Necessary and sufficient conditions for the finite-range well (1 − r²)/r to bind

In the continuum in three dimensions, H = −∇² − g v(r) (ħ = 1, mass ½), with v(r) = (1 − r²)/r for r < 1 and v = 0 beyond. For angular momenta ℓ = 0, 1, 2, 4, 6, 7 and 10, bound the coupling at which the first bound state appears.

Bounds and their coefficients are rounded outwards (lower bounds down, sufficient couplings up). The table of lower bounds and the errors come from the printed numbers.

With t = ln r and λ = ℓ + ½, a sector binds exactly when some w(t), which stands for √r times the radial function, has ∫(w′² + λ²w²) dt < g∫q w² dt, where q = r²v. Hölder's inequality and the sharp Sobolev inequality on the line then require g^p I(p) ≥ C(2λ)^(2p−1), with I(p) = ∫q^p dt and C = p^p Γ(p)²/((p − 1)^(p−1) Γ(2p)) (Glaser–Martin–Grosse–Thirring). p = 1 is Bargmann's condition.

I(1) = ∫₀¹ [1 − r²] dr = 1 − 1/3 = 2/3 ≈ 0.666667, so g ≥ 3λ
I(5/4) ≈ 0.454580, so g ≥ 4.8447λ^(6/5)
I(3/2) ≈ 0.319504, so g ≥ 5.4642λ^(4/3)
I(2) = ∫₀¹ [r − 2r³ + r⁵] dr = 1/2 − 1/2 + 1/6 = 1/6 ≈ 0.166667, so g ≥ 5.6568λ^(3/2)
I(3) = ∫₀¹ [r² − 3r⁴ + 3r⁶ − r⁸] dr = 1/3 − 3/5 + 3/7 − 1/9 = 16/315 ≈ 0.0507937, so g ≥ 5.2140λ^(5/3)
I(4) = ∫₀¹ [r³ − 4r⁵ + 6r⁷ − 4r⁹ + r¹¹] dr = 1/4 − 2/3 + 3/4 − 2/5 + 1/12 = 1/60 ≈ 0.0166667, so g ≥ 4.7755λ^(7/4)
I(6) = ∫₀¹ [r⁵ − 6r⁷ + 15r⁹ − 20r¹¹ + 15r¹³ − 6r¹⁵ + r¹⁷] dr = 1/6 − 3/4 + 3/2 − 5/3 + 15/14 − 3/8 + 1/18 = 1/504 ≈ 0.00198413, so g ≥ 4.2089λ^(11/6)
p → ∞ is Hardy's bound. q peaks at r ≈ 0.577, where dq/dr = 1 − 3r² vanishes, and q ≤ 0.38491 gives g ≥ 2.5980λ².

The resulting lower bounds on g are:
ℓ | p = 1 | 5/4 | 3/2 | 2 | 3 | 4 | 6 | ∞
0 | 1.50 | 2.10 | 2.168 | 1.99 | 1.64 | 1.41 | 1.18 | 0.649
1 | 4.50 | 7.88 | 9.38 | 10.39 | 10.24 | 9.70 | 8.85 | 5.84
2 | 7.50 | 14.5 | 18.5 | 22.3 | 24.01 | 23.73 | 22.5 | 16.2
4 | 13.5 | 29.4 | 40.5 | 53.9 | 63.9 | 66.3 | 66.3 | 52.6
6 | 19.5 | 45.7 | 66.2 | 93.7 | 118 | 126.3 | 130.1 | 109
7 | 22.5 | 54.3 | 80.2 | 116 | 149 | 162.3 | 169.2 | 146
10 | 31.5 | 81.4 | 125 | 192 | 262 | 292 | 313.5 | 286

As v never rises, the s wave also needs √g ∫√v dr ≥ π/2 (Calogero–Cohn), and ∫√v dr ≈ 1.74804 gives g ≥ 0.80.

Any trial w gives a sufficient coupling, the left side's integral over the right's. Calogero's has a kink at r = R, and the Sobolev optimizers are smooth.
ℓ = 0: √min(r/R, R/r) with R = 0.42 gives 1/0.38287, or 2.62. √sech(ln(r/0.36)) gives (3π/8)/0.520478, or 2.264.
ℓ = 1: min(r/R, R/r)^(3/2) with R = 0.49 gives 3/0.20514, or 14.7. sech(3 ln(r/0.44)/2) gives 4/0.365423, or 10.95.
ℓ = 2: min(r/R, R/r)^(5/2) with R = 0.52 gives 5/0.13829, or 36.2. sech²(5 ln(r/0.46)/4) gives 8/0.322888, or 24.78.
ℓ = 4: min(r/R, R/r)^(9/2) with R = 0.55 gives 9/0.082348, or 109.3. sech³(3 ln(r/0.5)/2) gives (576/35)/0.241931, or 68.03.
ℓ = 6: min(r/R, R/r)^(13/2) with R = 0.56 gives 13/0.058138, or 224. sech⁵(13 ln(r/0.51)/10) gives (6656/231)/0.218712, or 131.75.
ℓ = 7: min(r/R, R/r)^(15/2) with R = 0.56 gives 15/0.050611, or 297. sech⁵(3 ln(r/0.53)/2) gives (2560/77)/0.193844, or 171.52.
ℓ = 10: min(r/R, R/r)^(21/2) with R = 0.58 gives 21/0.036394, or 578. sech⁸(21 ln(r/0.54)/16) gives (688128/12155)/0.1761606, or 321.38.

A validated node count gives the true thresholds, and relative errors are measured from the middle of its interval. The table has them for the better upper bound and for the best finite p above. Its last columns share out the latter's loss, unless that is negligible, between the two inequalities, in the true state (uncertified).
ℓ | between | upper bound's error | p | its error | Hölder's share | Sobolev's
0 | 2.2493 and 2.2494 | 0.65% | 3/2 | 3.6% | 87% | 13%
1 | 10.827 and 10.828 | 1.1% | 2 | 4.0% | 79% | 21%
2 | 24.600 and 24.601 | 0.73% | 3 | 2.4% | 78% | 22%
4 | 67.596 and 67.597 | 0.64% | 4 | 1.9% | 73% | 27%
6 | 131.241 and 131.242 | 0.39% | 6 | 0.87% | 70% | 30%
7 | 170.829 and 170.830 | 0.40% | 6 | 0.95% | 69% | 31%
10 | 320.716 and 320.717 | 0.21% | 6 | 2.3% | 61% | 39%